Band bottom of a centred rectangular array of quantum dots with plane group cm

A particle in the infinite continuum has H = −∇²/(4π²) + V. The cell is spanned by perpendicular vectors of lengths 1 and 0.8, with the extra translation (1/2, 1/2). With centres in fractional coordinates, V = −1.5 in a disc of radius 0.13 centred at (0, 0.3); V = −1.5 in discs of radius 0.06 centred at (0.15, 0.85) and (0.35, 0.35); and V = 0 elsewhere. Bound its least energy E₀.

Bounds are rounded outwards (lower ones down, upper ones up), and each term in a sum's upper bound is rounded up. Percentage widths come from the printed numbers.

The discs fill f = 2×π×0.13²/0.8 ≈ 0.132732 and 4×π×0.06²/0.8 ≈ 0.0565487 of the cell. So ⟨V⟩ ≈ −0.283921, its variance is σ² ≈ 0.3453, and −1.5 ≤ E₀ ≤ −0.2839. Wave vectors are listed in the reciprocal basis, so exp(2πi G·r) is periodic for integers G = (h, j) with h + j even, and |G|² = h² + 1.5625j². The ground state is periodic, and every wave but the constant has kinetic energy t = |G|² ≥ 2.5625. Temple's bound is ⟨V⟩ − σ²/(2.5625 − 1.5 − ⟨V⟩) ≥ −0.541. Capping all those t at 2.5625 lowers H to 2.5625 + V minus 2.5625 times the projector on the constant. So E is a lower bound if 2.5625 + V − E is positive, with harmonic mean at least 2.5625. At E = −0.4737 that mean is 1/(0.132732/1.5362 + 0.0565487/1.5362 + 0.8107193/3.0362) ≈ 2.56258.

The Fourier coefficients are V(G) = Σ V f F S, where F = 2J₁(x)/x at x = 2π|G| × radius, and S is the mean of exp(−2πi G·r) over the centres. Let w sum |V(G)|² over a set of equivalent G, so that by Parseval the w total σ². Off the constant, H ≥ t − 1.5, so by the Schur complement any E below 1.0625 with Σ w/(t − 1.5 − E) ≤ ⟨V⟩ − E is a lower bound. Try E = −0.3576, with F and w calculated from unrounded values:

G | count | t | x | F | S | w | w/(t − 1.1424) ≤
(1, 1) | 4 | 2.5625 | 1.31, 0.60 | 0.801, 0.955 | −0.309 − 0.951i, 0.345 + 0.476i | 0.053018 | 0.03734
(2, 0) | 2 | 4 | 1.63, 0.75 | 0.702, 0.931 | 1, −0.309 | 0.026577 | 0.00931
(0, 2) | 2 | 6.25 | 2.04, 0.94 | 0.562, 0.893 | −0.809 + 0.588i, −0.309 + 0.951i | 0.063923 | 0.01252
(2, 2) | 4 | 10.25 | 2.62, 1.21 | 0.357, 0.829 | −0.809 + 0.588i, 0.095 − 0.294i | 0.01209 | 0.00133
(3, 1) | 4 | 10.5625 | 2.65, 1.23 | 0.343, 0.824 | −0.309 − 0.951i, −0.559 − 0.769i | 0.070834 | 0.00752
(1, 3) | 4 | 15.0625 | 3.17, 1.46 | 0.172, 0.755 | 0.809 + 0.588i, −0.559 + 0.182i | 0.004307 | 0.00031
(4, 0) | 2 | 16 | 3.27, 1.51 | 0.143, 0.741 | 1, −0.809 | 0.0009992 | 0.00007
(4, 2) | 4 | 22.25 | 3.85, 1.78 | −0.004, 0.654 | −0.809 + 0.588i, 0.25 − 0.769i | 0.008303 | 0.00040

The remaining 0.10525, or 30% of σ², has t ≥ 23.0625 and adds at most 0.00481. The total, 0.07361, is under ⟨V⟩ − E ≥ 0.07367, so E₀ ≥ −0.3576, which beats −0.4737.

Now keep all waves below t = Λ, and write [g] for a function's matrix in them. Schur's bound subtracts ([V²] − [V]²)/(Λ − 1.5 − E) from [V]. Capping the kinetic energy at Λ replaces [V] by [1/(Λ + V − E)]⁻¹ − Λ + E, since a positive g is at least [1/g]⁻¹. Either way, E is a lower bound if t plus that matrix has no eigenvalue below E.

waves | Λ | Ritz (upper) | Schur | capped | width/(⟨V⟩ − E₀) | time
1 | 2.56 | −0.28 | −0.51 | −0.48 | 343% | 3 ms
9 | 10.25 | −0.329 | −0.355 | −0.354 | 43% | 3 ms
23 | 22.25 | −0.3401 | −0.3459 | −0.3458 | 9.8% | 5 ms
67 | 56.25 | −0.3419 | −0.3431 | −0.3431 | 2.1% | 14 ms
199 | 160 | −0.34218 | −0.34246 | −0.34245 | 0.46% | 0.1 s
593 | 478 | −0.342262 | −0.342313 | −0.342313 | 0.087% | 1.8 s

So −0.342313 ≤ E₀ ≤ −0.342262. From 67 waves on, the width falls about as Λ^−1.5. The Ritz state has kinetic energy 0.070, and 22% and 5.2% of its weight in the two sets of discs, which fill 13% and 5.7%.

Second-order perturbation theory has Σw/t ≈ 0.020690 + 0.006644 + 0.010228 + 0.001180 + 0.006706 + 0.000286 + 0.000062 + 0.000373, plus at most 0.00457. Its energy, in [−0.3347, −0.3300], is provably too high.

At other strengths:

V scaled by | ⟨V⟩ | capped, one wave | E₀ from 199 waves
−1 | 0.2839 | 0.1877 | [0.24343, 0.24365]
0.25 | −0.0710 | −0.0803 | [−0.07414, −0.07411]
1 | −0.2839 | −0.4737 | [−0.34245, −0.34218]
4 | −1.1357 | −4.1404 | [−2.5738, −2.5691]